Sums of squares for the gap of a qubit chain with a matrix-product ground state

On an infinite chain with the states |0⟩, |1⟩, Ω has amplitudes ⋯A(s₁)A(s₂)⋯, where
A(0) = [[1,−2], [1,−1]]
A(1) = [[2,−2], [1,−1]]
In H = Σhᵢ, each h projects 3 adjacent sites on the kernel of their density matrix in Ω. Bound the bulk gap Δ.

All bounds are rounded outwards (lower ones down, upper ones up). The percentage width comes from the printed bounds, as does the percentage after “at least”, which is rounded down.

The entries of A(s₁)A(s₂)A(s₃) give the 3-site states that occur in Ω:
(1,1): −|000⟩ − 2|001⟩ − 2|100⟩ − 2|101⟩ + 2|111⟩
(1,2): 2|000⟩ + 2|001⟩ + 2|100⟩ + 2|101⟩ − 2|110⟩ − 2|111⟩
(2,1): −|000⟩ − |001⟩ + |011⟩ − |100⟩ − |101⟩ + |111⟩
(2,2): |000⟩ + |001⟩ − |010⟩ − |011⟩ + |100⟩ + |101⟩ − |110⟩ − |111⟩
They span 4 of 8 dimensions. Products of length 2 span all 2×2 matrices and 3 sites have exactly 4 zero-energy states. So on any longer stretch those differ only by their end indices, and Ω is the infinite chain's only one. The range of h is the orthogonal complement, spanned by these orthogonal vectors (squared norms in brackets):
φ₁ = |001⟩ − |100⟩ (2)
φ₂ = |101⟩ + |111⟩ (2)
φ₃ = |001⟩ + |100⟩ − |101⟩ + |111⟩ (4)
φ₄ = 8|000⟩ − |001⟩ − 4|010⟩ + 4|011⟩ − |100⟩ − |101⟩ + 4|110⟩ + |111⟩ (116)

The transfer map E(X) = ΣA(s)XA(s)ᵀ is [[5,−6,−6,8], [3,−3,−4,4], [3,−4,−3,4], [2,−2,−2,2]] on X₁₁,X₁₂,X₂₁,X₂₂. From (x + 1)²(x − 1)(x − 2) = 0 its top eigenvalue is λ = 2, with left eigenvector L = [[2,−2], [−2,3]] and right R = [[8,4], [4,3]]. The next in modulus is 1, so the correlation length is 1.44.

Upper bound. Superpose, with phases zˣ = e^(ikx), the states in which site x has B in place of A, where B(0) = e₁₁, B(1) = 0 in matrix units eᵢⱼ. A term of H feels only the copies with B under it, and each φ contributes:
φ | N = ⟨φ|BAA + zABA + z²AAB⟩ | tr(N†LNR)/‖φ‖²
φ₁ | 2ze₁₂ + ze₂₁ | 8
φ₂ | 4ze₁₁ − 4ze₁₂ + 2ze₂₁ − 2ze₂₂ | 18
φ₃ | −2ze₁₂ + ze₂₁ − 2ze₂₂ | 5
φ₄ | −6ze₁₂ + 3ze₂₁ − 10ze₂₂ | 45/29
The sum 944/29, over λ³tr(LR) = 72, is the energy per site: 118/261 at k = π. Less their component −4/9 along Ω, copies 0,1,2,3 sites apart overlap by 56/81, −16/81, 20/81, −7/81, and the Fourier sum of all overlaps is the squared norm per site, 56/27. So Δ ≤ 177/812. The single mode Σₓe^(ikx)(Oₓ − ⟨O⟩)Ω with O = |0⟩⟨1| and k = π gives 0.307. Optimizing B on 1, 2, 3, 4, 5, 6 sites (4, 8, 16, 32, 64, 128 parameters, 0.06 s) gives Δ ≤ 0.2179, 0.2172, 0.2167, 0.2167, 0.2167, 0.2167 at k = π.

A short certificate, checked exactly, is M = 0.18{h₁,h₂} + 0.32{h₂,h₃} + 0.32{h₃,h₄} + 0.18{h₄,h₅} + 0.26{h₁,h₃} + 0.49{h₂,h₄} + 0.25{h₃,h₅} + 0.5{h₁,h₄} + 0.5{h₂,h₅} + {h₁,h₅} + 0.11h₁ + 0.22h₂ + 0.25h₃ + 0.22h₄ + 0.1h₅ ≥ 0, with h² = h. The anticommutators have total weight 1 at each distance up to 4, as in H², and farther terms commute and have products ≥ 0. So the translates of M add up to at most H² − 0.1H, and Δ ≥ 0.1.

Lower bounds. Let εₘ be the least nonzero level of m consecutive terms with open ends. Terms more than 2 apart commute, so their products are ≥ 0, and ‖h‖ ≤ 1. Squaring the block and adding its translates, as Knabe did, then gives Δ ≥ (mεₘ − 2²)/(m − 2), which no length below makes positive. More flexibly, a semidefinite program makes Σᵢⱼhᵢhⱼ/(m − |i − j|) − γΣhᵢ/m + Y⊗1 − 1⊗Y ≥ 0 on the block, where Y acts on the excited states of m − 1 terms, within each class of strings that they connect. Over all translates Y cancels and only distant products are missing, so H² ≥ γH and Δ ≥ γ.
m | largest matrix | εₘ ≥ | unknowns in Y | γ | seconds
3 | 32 | 0.4717 | 78 | 0.199 | 0.01
4 | 64 | 0.4014 | 406 | 0.2081 | 0.06
5 | 128 | 0.3450 | 1830 | 0.2145 | 2
6 | 256 | 0.3204 | – | not run | 0.03
7 | 512 | 0.2937 | – | not run | 0.2

What mattered at m = 5. Each version of that inequality is limited by a worst block state (uncertified), whose products at distance 0, 1, … add up to about the best γ, in units of its energy. With Y = 0 it has 20, 10, 40, 10, 20% of its energy on successive terms, whereas Y forces equal shares.
version | products by distance | γ
Y = 0 | 1.0000, −0.2637, −0.7356, 0.0023, 0.0018 | 0.00479
no products beyond distance 2 | 1.000, −0.225, −0.570 | 0.205
full | 1.000, −0.234, −0.556, 0.002, 0.002 | 0.2145

So 0.2145 ≤ Δ ≤ 0.2167, a width of 1.0% of the upper bound. The level ε₇ exceeds Δ by at least 35%. A ring of 14 sites has gap 0.216 (uncertified).